Casimir inequalities for a spin-½ Heisenberg strip with four sites and one heptagon per cell

Each cell n ∈ ℤ has spins aₙ, bₙ, cₙ and dₙ of length ½ (ħ = 1), and

H = Σₙ [2 (aₙ·bₙ + bₙ·aₙ₊₁ + dₙ·cₙ₊₁) + aₙ·dₙ + cₙ·aₙ₊₁].

Bound the ground-state energy per cell, e, in exact rationals by adding angular momenta.

Bounds and percentage ranges are rounded outwards (lower ends down, upper ends up), but a fraction's decimal after ≈ is rounded to the nearest. The gap and percentages come from the printed bounds.

Averaged over n, let x = ⟨aₙ·bₙ + bₙ·aₙ₊₁⟩/2, y = ⟨aₙ·dₙ + cₙ·aₙ₊₁⟩/2 and z = ⟨dₙ·cₙ₊₁⟩, so that e = 4x + 2y + 2z. A block here is two groups of spins, with one coupling inside each and one between them. The pairs in a group of total length A add up to [A(A + 1) − Σs(s + 1)]/2, and groups of lengths A ≥ B have a scalar product in [−B(A + 1), AB]. A block's lowest level, averaged over its images under the lattice's symmetries, is a linear inequality on the means, and a linear program combines these.

Single bonds give x ≥ −3/4, y ≥ −3/4 and z ≥ −3/4, so e ≥ −3 − 3/2 − 3/2 = −6.

Blocks of three spins:
- b₁·(a₁ + a₂) ≥ −½×(1 + 1), so x ≥ −1/2 (the last optimum had −3/4).
- c₂·(d₁ + a₃) ≥ −½×(1 + 1), so y + z ≥ −1 (was −3/2).
Then e = 4x + 2(y + z) ≥ −2 − 2 = −4. An optimal point is x = −1/2, y = −1/2, z = −1/2. Such blocks of four, five or six gain nothing in x, y and z alone.

Bring in the uncoupled p = ⟨aₙ·cₙ + dₙ·aₙ₊₁⟩/2, q = ⟨aₙ·aₙ₊₁⟩ and r = ⟨aₙ·cₙ₊₁ + dₙ·aₙ₊₂⟩/2, which must cancel in the end:
- a₂·(b₁ + c₁ + b₂ + d₂) ≥ −½×(2 + 1), so x + y ≥ −3/4 (was −1).
- (a₁ + b₁ + a₂)² ≥ 3/4 (spin ½ or more) puts its three pairs' sum at or above (3/4 − 3×3/4)/2, so 2x + q ≥ −3/4.
- With d₁ + c₂ + a₃ of length ½ or 3/2, −3 a₂·(d₁ + c₂ + a₃) + d₁·c₂ + d₁·a₃ + c₂·a₃ is at least −3/4 − 3/4 = −3/2 or −9/4 + 3/4 = −3/2, so y + z − 6p − 3q + r ≥ −3/2.
- (d₁ + c₂ + a₃)² ≥ 3/4 (spin ½ or more) puts its three pairs' sum at or above (3/4 − 3×3/4)/2, so y + z + r ≥ −3/4.
- With d₁ + c₂ of length 0 or 1, −2 a₂·(d₁ + c₂) + d₁·c₂ is at least 0 − 3/4 = −3/4 or −1 + 1/4 = −3/4, so z − 4p ≥ −3/4.
- With d₁ + a₂ of length 0 or 1, −2 a₃·(d₁ + a₂) + d₁·a₂ is at least 0 − 3/4 = −3/4 or −1 + 1/4 = −3/4, so p − 2q − 2r ≥ −3/4.
Then e = (2/11)(x + y) + (21/11)(2x + q) + (1/33)(y + z − 6p − 3q + r) + (59/33)(y + z + r) + (2/11)(z − 4p) + (10/11)(p − 2q − 2r) ≥ −3/22 − 63/44 − 1/22 − 59/44 − 3/22 − 15/22 = −83/22 ≈ −3.7727. An optimal point is x = −21/44, y = −3/11, z = −29/44, p = 1/44, q = 9/44, r = 2/11.

All two-group blocks of up to six among seven consecutive spins (ordered a₁, b₁, c₁, d₁, a₂, …), with 16 unknowns, give e ≥ −3.7617 from 14 inequalities, a separate certificate that is not printed. The uncoupled p, q and r were picked with hindsight, by trying subsets of the means in this program's certificate.

From above, take products of blocks in which two groups at full length are coupled to their least total spin. The projection theorem gives the moments, and a bond between blocks has their product. Periods of 1 and 2 cells were searched.
- Single spins, repeated every cell: point a₁, c₁ up and b₁, d₁ down. Then x = −1/4, y = (1/4 − 1/4)/2 = 0 and z = −1/4, so e ≤ −3/2 = −1.5.
- Pairs, repeated every cell: couple a₁ with b₁ to a singlet, so that ⟨a₁·b₁⟩ = −3/4; likewise d₁ with c₂. Then x = (−3/4 + 0)/2 = −3/8, y = 0 and z = −3/4, so e ≤ −3.
- Up to five spins: nothing lower was found.

Numerically, locally translation-invariant density matrices on 11 spins certify e ≥ −3.420 (0.8 s for the best cluster tried), and a matrix-product state of bond dimension 32 certifies e ≤ −3.349 (1 s). The gap between the rational bounds −3.7617 (from all two-group blocks) and −3 is 0.762, about 23% of |e| ≈ 3.349. By the numerical bounds, the rational lower bound's own error is 44 to 55% of that gap.

The matrix-product state has x = −0.4318, y = −0.0805, z = −0.7304, p = 0.0018, q = 0.1685 and r = 0.0726 (uncertified). Its excess over −83/22 is the sum of each inequality's slack times its multiplier:

inequality | slack | multiplier | product
x + y ≥ −3/4 | 0.2377 | 2/11 | 0.0432
2x + q ≥ −3/4 | 0.0549 | 21/11 | 0.1048
y + z − 6p − 3q + r ≥ −3/2 | 0.2454 | 1/33 | 0.0074
y + z + r ≥ −3/4 | 0.0117 | 59/33 | 0.0209
z − 4p ≥ −3/4 | 0.0124 | 2/11 | 0.0023
p − 2q − 2r ≥ −3/4 | 0.2696 | 10/11 | 0.2451

These products, from the rounded means, add up to 0.4237.

With coupling J on the x and z bonds, e = 2Jx + 2y + Jz. Keep to coupled pairs. Other blocks then matter too:
- a₂·(c₁ + d₂) ≥ −½×(1 + 1), so y ≥ −1/2.

J | optimal x, y, z | e ≥
0 to 2/3 | −1/4, −1/2, −1/2 | −1 − J
2/3 to 4 | −1/2, −1/4, −3/4 | −1/2 − (7/4)J